Six impenetrable particles of unequal masses

Point particles of masses 1, 3, 1, 6, 3 and 1 keep that order in a hard box of length 1. H = −Σ(1/mᵢ)∂ᵢ², and ψ vanishes at every contact, so this is a billiard in a 6-simplex. Bound its ground energy E, in units of π².

Bounds are rounded outwards (lower ones down, upper ones up). Percentages come from the printed bounds.

Equal masses m are free fermions with E = 91/m, and adding mass lowers E, so 91/6 ≤ E ≤ 91.

Let s₀, …, s₆ be the gaps. Their product φ is positive, and its local energy Hφ/φ, whose minimum is a lower bound (Barta), is 2/(s₀s₁) + 2/(3s₁s₂) + 2/(s₂s₃) + 1/(3s₃s₄) + 2/(3s₄s₅) + 2/(s₅s₆). Apply AM–GM with the weights (8, 2, 7, 2, 4, 8)/31. The resulting monomial is least at s = (8, 10, 9, 9, 6, 12, 8)/62, so π²E ≥ 8×31³/(6⁸·7⁷·8³²·9¹⁸·10¹⁰·12¹⁸)^(1/31), or E ≥ 35.95.

Dropping the kinetic energy of every (k + 1)-th particle turns it into a wall that may stand anywhere. A block between walls costs e/length², and by Hölder the blocks together cost at least (Σ∛e)³. Unequal blocks are triangles and tetrahedra, certified by finite elements. Their e and all cube roots are rounded down.

k | frozen particles | blocks' masses and e | cost
1 | 1, 3, 5 | (3) 1/3; (6) 1/6; (1) 1 | (0.693 + 0.550 + 1)³ ≥ 11.28
1 | 2, 4, 6 | (1) 1; (1) 1; (3) 1/3 | (1 + 1 + 0.693)³ ≥ 19.53
2 | 1, 4 | (3, 1) 3.111; (3, 1) 3.111 | (1.459 + 1.459)³ ≥ 24.84
2 | 2, 5 | (1) 1; (1, 6) 2.475; (1) 1 | (1 + 1.352 + 1)³ ≥ 37.66
2 | 3, 6 | (1, 3) 3.111; (6, 3) 1.214 | (1.459 + 1.066)³ ≥ 16.09
3 | 1, 5 | (3, 1, 6) 5.925; (1) 1 | (1.809 + 1)³ ≥ 22.16
3 | 2, 6 | (1) 1; (1, 6, 3) 6.416 | (1 + 1.858)³ ≥ 23.34
3 | 3 | (1, 3) 3.111; (6, 3, 1) 6.090 | (1.459 + 1.826)³ ≥ 35.44
3 | 4 | (1, 3, 1) 10.83; (3, 1) 3.111 | (2.212 + 1.459)³ ≥ 49.47

Each particle moves in k of its k + 1 rows, so E ≥ 11.28 + 19.53 ≥ 30.81, E ≥ (24.84 + 37.66 + 16.09)/2 ≥ 39.29 and E ≥ (22.16 + 23.34 + 35.44 + 49.47)/3 ≥ 43.47. From above, try Πsᵃ, with a power a for each gap.

gap | adjacent Σ1/m | a | Σ(1/m)/(2a − 1) | mean s
s₀ | 1 | 3/2 | 1/2 | 4/27.5 = 0.145
s₁ | 1 + 1/3 = 4/3 | 3/2 | 2/3 | 4/27.5 = 0.145
s₂ | 1/3 + 1 = 4/3 | 3/2 | 2/3 | 4/27.5 = 0.145
s₃ | 1 + 1/6 = 7/6 | 3/2 | 7/12 | 4/27.5 = 0.145
s₄ | 1/6 + 1/3 = 1/2 | 5/4 | 1/3 | 3.5/27.5 = 0.127
s₅ | 1/3 + 1 = 4/3 | 3/2 | 2/3 | 4/27.5 = 0.145
s₆ | 1 | 3/2 | 1/2 | 4/27.5 = 0.145

With Σ(2a + 1) = 27.5 and the fourth column's sum, Dirichlet's integral gives π²E ≤ 26.5×25.5×(47/12)/4. A polynomial factor improves on it:

degree | terms | E ≤ | excess over 49.47 | time
0 | 1 | 67.05 | 36% | 6 ms
1 | 7 | 66.17 | 34% | 6 ms
2 | 28 | 60.29 | 22% | 7 ms
3 | 84 | 59.15 | 20% | 10 ms

So 49.47 ≤ E ≤ 59.15, where the lower bound is the cost of freezing particle 4, since each row is a bound by itself. The last trial state has the mean gaps (0.140, 0.154, 0.155, 0.148, 0.113, 0.152, 0.138).